Interstitial ordering on the hexagonal lattice of chains, with V₁, V₂, V₃ and V₄

The infinite hexagonal lattice of chains consists of the integer points (x, y, z), with metric R² = 3x² + 3xy + 3y² + 2z². Each site has an occupation n = 0 or 1, and H = Σ V nᵢnⱼ, counting each pair once, with couplings labelled by symmetry class. The particles model guest atoms in the octahedral holes of an hcp metal, ignoring any lower symmetry of the host.

class | R² | example | pairs per site
1 | 2 | (0,0,0) to (0,0,1) | 1
2 | 3 | (0,0,0) to (1,0,0) | 3
3 | 5 | (0,0,0) to (1,0,1) | 6
4 | 8 | (0,0,0) to (0,0,2) | 1

Bound the least energy per site E₀ at each filling θ from 0 to 1/2, for (V₁, V₂, V₃, V₄) = (5, 4, 2, 3), (6, 4, 2, 1), (20, 4, 7, 4), (10, 6, 5, 3), (10, 7, 8, 1) and (4, 3, 2, 2).

With spatial averages θ = ⟨n⟩ and P = ⟨nᵢnⱼ⟩, the energy per site is E = V₁P₁ + 3V₂P₂ + 6V₃P₃ + V₄P₄. An inequality that holds in every state of a small cluster can be averaged over all the cluster's symmetry images. That makes it a linear constraint on these moments in any configuration, periodic or not. Below, a, b, c, … are the values on a cluster's sites, in order, and brackets give the classes of their pairs. Coexisting domains of two structures attain the chord between their points (θ, E). Kanamori's method proves a chord to be E₀ by writing E minus the chord as a sum of nonnegative terms.

For (5, 4, 2, 3), E = 5P₁ + 12P₂ + 12P₃ + 3P₄. A search of periodic cells suggests these structures, with moments (θ, P₁, P₂, P₃, P₄):
I: the empty lattice; (0, 0, 0, 0, 0); E = 0
II: particles only where 2x − 2y − z ≡ 0 mod 6 (6-site cell); (1/6, 0, 0, 0, 0); E = 0
III: particles only where 3x − 3y − z ≡ 0, 1 mod 9 (9-site cell); (2/9, 1/9, 0, 0, 0); E = 5/9
IV: particles only where 2x − 2y − z ≡ 0, 1 mod 6 (6-site cell); (1/3, 1/6, 0, 1/12, 0); E = 11/6
V: particles only where 3x − 3y − z ≡ 0, 1, 4, 5 mod 9 (9-site cell); (4/9, 2/9, 1/9, 1/6, 0); E = 40/9
VI: particles only where 2x − 2y − z ≡ 0, 1, 2 mod 6 (6-site cell); (1/2, 1/3, 1/6, 1/6, 1/6); E = 37/6

Chord I–II is exact, as E = 5P₁ + 12P₂ + 12P₃ + 3P₄ ≥ 0.
On the 6-site cluster a (0,0,0), b (1,0,0), c (0,1,0), d (0,0,1), e (1,0,1), f (0,1,1) [ad, be, cf in class 1; ab, ac, bc, de, df, ef in 2; ae, af, bd, bf, cd, ce in 3], the integer N = a+b+c+d+e+f has ⟨N⟩ = 6θ and ⟨N²⟩ = 6θ + 6P₁ + 12P₂ + 12P₃, so (N−1)(N−2) ≥ 0 gives L₁ = 1 − 6θ + 3P₁ + 6P₂ + 6P₃ ≥ 0.
Chord II–III is exact, as E − (10θ − 5/3) = (5/3)L₁ + 2P₂ + 2P₃ + 3P₄ ≥ 0.
On the straight row a (0,0,0), b (0,0,1), c (0,0,2) [ab, bc in 1; ac in 4], (a−b+c)(a−b+c−1) ≥ 0 gives L₂ = θ − 2P₁ + P₄ ≥ 0.
Chord III–IV is exact, as E − ((23/2)θ − 2) = 2L₁ + (1/2)L₂ + (5/2)P₄ ≥ 0.
On the sites of L₁, N = a+b+c+d+e+f has ⟨N⟩ = 6θ and ⟨N²⟩ = 6θ + 6P₁ + 12P₂ + 12P₃, so (N−2)(N−3) ≥ 0 gives L₃ = 1 − 4θ + P₁ + 2P₂ + 2P₃ ≥ 0.
Chord IV–V is exact, as E − ((47/2)θ − 6) = (1/2)L₂ + 6L₃ + (5/2)P₄ ≥ 0.
On (0,0,0), (1,0,0), (0,1,0) [all pairs in class 2], (a+b+c−1)(a+b+c−2) ≥ 0 gives L₄ = 1 − 3θ + 3P₂ ≥ 0.
On a (0,0,−1), b (0,0,0), c (1,0,0), d (0,1,0), e (0,0,1) [ab, be in 1; bc, bd, cd in 2; ac, ad, ce, de in 3; ae in 4], N = a+b+c+d+e has ⟨N⟩ = 5θ and ⟨N²⟩ = 5θ + 4P₁ + 6P₂ + 8P₃ + 2P₄, so (N−2)(N−3) ≥ 0 gives L₅ = 3 − 10θ + 2P₁ + 3P₂ + 4P₃ + P₄ ≥ 0.
Chord V–VI is exact, as E − (31θ − 28/3) = (1/2)L₂ + L₃ + (5/6)L₄ + (5/2)L₅ ≥ 0.

So at chemical potential μ the ground state has θ = 1/6 for 0 < μ < 10, θ = 2/9 for 10 < μ < 23/2, θ = 1/3 for 23/2 < μ < 47/2 and θ = 4/9 for 47/2 < μ < 31. A linear program at fixed θ also bounds E₀, starting from the range that the one-site moment leaves each term alone (Fréchet's inequalities). The table gives its bound at the θ of II, III, IV, V and VI as larger clusters are admitted, and the worst gap there, relative to the 152/81 by which V beats a random arrangement with the same θ, which has E = 512/81.

θ | 1/6 | 2/9 | 1/3 | 4/9 | 1/2 | gap
each term alone (Fréchet) | 0 | 0 | 0 | 0 | 0 | 329%
plus L on ≤ 3 sites | 0 | 0 | 0 | 4/3 | 2 | 222%
plus L on ≤ 5 sites | 0 | 0 | 5/6 | 77/18 | 6 | 53%
plus L on ≤ 6 sites | 0 | 5/9 | 11/6 | 40/9 | 37/6 | 0

For (6, 4, 2, 1), E = 6P₁ + 12P₂ + 12P₃ + P₄. The candidates are:
I: θ = 0, E = 0
II: θ = 1/6, E = 0
VII: particles only where x − y − z ≡ 0 mod 3 (3-site cell); (1/3, 0, 0, 1/6, 0); E = 2
V: θ = 4/9, E = 14/3
VIII: particles only where 2x − 2y − z ≡ 0, 1, 3 mod 6 (6-site cell); (1/2, 1/6, 1/6, 1/4, 1/6); E = 37/6

Chord I–II is exact, as E = 6P₁ + 12P₂ + 12P₃ + P₄ ≥ 0.
Chord II–VII is exact, as E − (12θ − 2) = 2L₁ + P₄ ≥ 0.
Chord VII–V is exact, as E − (24θ − 6) = 6L₃ + P₄ ≥ 0.
Chord V–VIII is exact, as E − (27θ − 22/3) = 4L₃ + (1/3)L₄ + L₅ ≥ 0.
So θ = 1/6 for 0 < μ < 12, θ = 1/3 for 12 < μ < 24 and θ = 4/9 for 24 < μ < 27. At θ = 1/2 the linear program's bound, with Fréchet's inequalities always kept, drops from 37/6 to 11/2 without L₃, 6 without L₄ and 6 without L₅. No other single L matters there.

For (20, 4, 7, 4), E = 20P₁ + 12P₂ + 42P₃ + 4P₄. The candidates are:
I: θ = 0, E = 0
II: θ = 1/6, E = 0
IX: particles only where 2y + z ≡ 0 mod 4 (4-site cell); (1/4, 0, 1/12, 0, 0); E = 1
X: particles only where 2x − 2y − z ≡ 0, 2 mod 6 (6-site cell); (1/3, 0, 1/6, 0, 1/6); E = 8/3
XI: particles only where z ≡ 0 mod 2 (2-site cell); (1/2, 0, 1/2, 0, 1/2); E = 8

Chord I–II is exact, as E = 20P₁ + 12P₂ + 42P₃ + 4P₄ ≥ 0.
Chord II–IX is exact, as E − (12θ − 2) = 2L₁ + 14P₁ + 30P₃ + 4P₄ ≥ 0.
On the sites of L₅, N = a+b+c+d+e has ⟨N⟩ = 5θ and ⟨N²⟩ = 5θ + 4P₁ + 6P₂ + 8P₃ + 2P₄, so (N−1)(N−2) ≥ 0 gives L₆ = 1 − 5θ + 2P₁ + 3P₂ + 4P₃ + P₄ ≥ 0.
Chord IX–X is exact, as E − (20θ − 4) = 4L₆ + 12P₁ + 26P₃ ≥ 0.
On a (0,0,−1), b (0,0,0), c (1,0,0), d (0,0,1) [ab, bd in 1; bc in 2; ac, cd in 3; ad in 4], N = a+b+c+d has ⟨N⟩ = 4θ and ⟨N²⟩ = 4θ + 4P₁ + 2P₂ + 4P₃ + 2P₄, so (N−1)(N−2) ≥ 0 gives L₇ = 1 − 4θ + 2P₁ + P₂ + 2P₃ + P₄ ≥ 0.
Chord X–XI is exact, as E − (32θ − 8) = 4L₃ + 4L₇ + 8P₁ + 26P₃ ≥ 0.
So θ = 1/6 for 0 < μ < 12, θ = 1/4 for 12 < μ < 20 and θ = 1/3 for 20 < μ < 32.

For (10, 6, 5, 3), E = 10P₁ + 18P₂ + 30P₃ + 3P₄. The candidates are:
I: θ = 0, E = 0
II: θ = 1/6, E = 0
IX: θ = 1/4, E = 3/2
XII: particles only where 5x − 5y + 3z ≡ 0, 1, 4, 5 mod 15 (15-site cell); (4/15, 1/15, 1/15, 0, 0); E = 28/15
X: θ = 1/3, E = 7/2
XI: θ = 1/2, E = 21/2

Chord I–II is exact, as E = 10P₁ + 18P₂ + 30P₃ + 3P₄ ≥ 0.
Chord II–IX is exact, as E − (18θ − 3) = 3L₁ + P₁ + 12P₃ + 3P₄ ≥ 0.
Chord IX–XII is exact, as E − (22θ − 4) = 2L₁ + 2L₆ + 10P₃ + P₄ ≥ 0.
On the tetrahedron a (0,0,−1), b (1,0,0), c (0,1,0), d (0,0,1) [bc in 2; ab, ac, bd, cd in 3; ad in 4], N = a+b+c+d has ⟨N⟩ = 4θ and ⟨N²⟩ = 4θ + 2P₂ + 8P₃ + 2P₄, so (N−1)(N−2) ≥ 0 gives L₈ = 1 − 4θ + P₂ + 4P₃ + P₄ ≥ 0.
Chord XII–X is exact, as E − ((49/2)θ − 14/3) = (5/3)L₁ + (5/2)L₆ + (1/2)L₈ + 8P₃ ≥ 0.
Chord X–XI is exact, as E − (42θ − 21/2) = (15/2)L₃ + (5/4)L₇ + (7/4)L₈ + (11/2)P₃ ≥ 0.
So θ = 1/6 for 0 < μ < 18, θ = 1/4 for 18 < μ < 22, θ = 4/15 for 22 < μ < 49/2 and θ = 1/3 for 49/2 < μ < 42. At θ = 1/2 the linear program's bound drops from 21/2 to 31/3 without L₃ and 103/10 without L₈. No other single L matters there.

For (10, 7, 8, 1), E = 10P₁ + 21P₂ + 48P₃ + P₄. The candidates are:
I: θ = 0, E = 0
II: θ = 1/6, E = 0
III: θ = 2/9, E = 10/9
XII: θ = 4/15, E = 31/15
XIII: particles only where x − y ≡ 0 mod 3 (3-site cell); (1/3, 1/3, 0, 0, 1/3); E = 11/3
XI: θ = 1/2, E = 11

Chord I–II is exact, as E = 10P₁ + 21P₂ + 48P₃ + P₄ ≥ 0.
Chord II–III is exact, as E − (20θ − 10/3) = (10/3)L₁ + P₂ + 28P₃ + P₄ ≥ 0.
On a (0,0,0), b (1,0,0), c (0,1,0), d (0,0,1), e (1,0,1), f (0,1,1), g (0,0,2), add these lines, whose means follow the arrows:
  −(a + b + c + e + f) → −5θ
  be + cf − dg → P₁
  ab + ac + bc + ef → 4P₂
  ae + af + bd + bf + cd + ce + eg + fg → 8P₃
  ag → P₄
Over 2⁷ states the least sum is −1, so L₉ = 1 − 5θ + P₁ + 4P₂ + 8P₃ + P₄ ≥ 0.
Chord III–XII is exact, as E − ((43/2)θ − 11/3) = (19/6)L₁ + (1/2)L₉ + 25P₃ + (1/2)P₄ ≥ 0.
Chord XII–XIII is exact, as E − (24θ − 13/3) = (10/3)L₁ + L₈ + 24P₃ ≥ 0.
Chord XIII–XI is exact, as E − (44θ − 11) = 10L₃ + L₈ + 24P₃ ≥ 0.
So θ = 1/6 for 0 < μ < 20, θ = 2/9 for 20 < μ < 43/2, θ = 4/15 for 43/2 < μ < 24 and θ = 1/3 for 24 < μ < 44. At θ = 1/2 the linear program's bound drops from 11 to 53/5 without L₈. No other single L matters there.

For (4, 3, 2, 2), E = 4P₁ + 9P₂ + 12P₃ + 2P₄. The candidates are:
I: θ = 0, E = 0
II: θ = 1/6, E = 0
III: θ = 2/9, E = 4/9
XII: θ = 4/15, E = 13/15
IV: θ = 1/3, E = 5/3
V: θ = 4/9, E = 35/9
VI: θ = 1/2, E = 31/6

Chord I–II is exact, as E = 4P₁ + 9P₂ + 12P₃ + 2P₄ ≥ 0.
Chord II–III is exact, as E − (8θ − 4/3) = (4/3)L₁ + P₂ + 4P₃ + 2P₄ ≥ 0.
Chord III–XII is exact, as E − ((19/2)θ − 5/3) = (7/6)L₁ + (1/2)L₉ + P₃ + (3/2)P₄ ≥ 0.
Chord XII–IV is exact, as E − (12θ − 7/3) = (4/3)L₁ + L₈ + P₄ ≥ 0.
Chord IV–V is exact, as E − (20θ − 5) = 4L₃ + L₈ + P₄ ≥ 0.
Chord V–VI is exact, as E − (23θ − 19/3) = 2L₃ + (1/3)L₄ + L₅ + L₈ ≥ 0.
So θ = 1/6 for 0 < μ < 8, θ = 2/9 for 8 < μ < 19/2, θ = 4/15 for 19/2 < μ < 12, θ = 1/3 for 12 < μ < 20 and θ = 4/9 for 20 < μ < 23. At θ = 1/2 the linear program's bound drops from 31/6 to 29/6 without L₃, 5 without L₅ and 49/10 without L₈. No other single L matters there.

The searches whose results were kept took 0.6 s, with candidate clusters and inequalities already listed.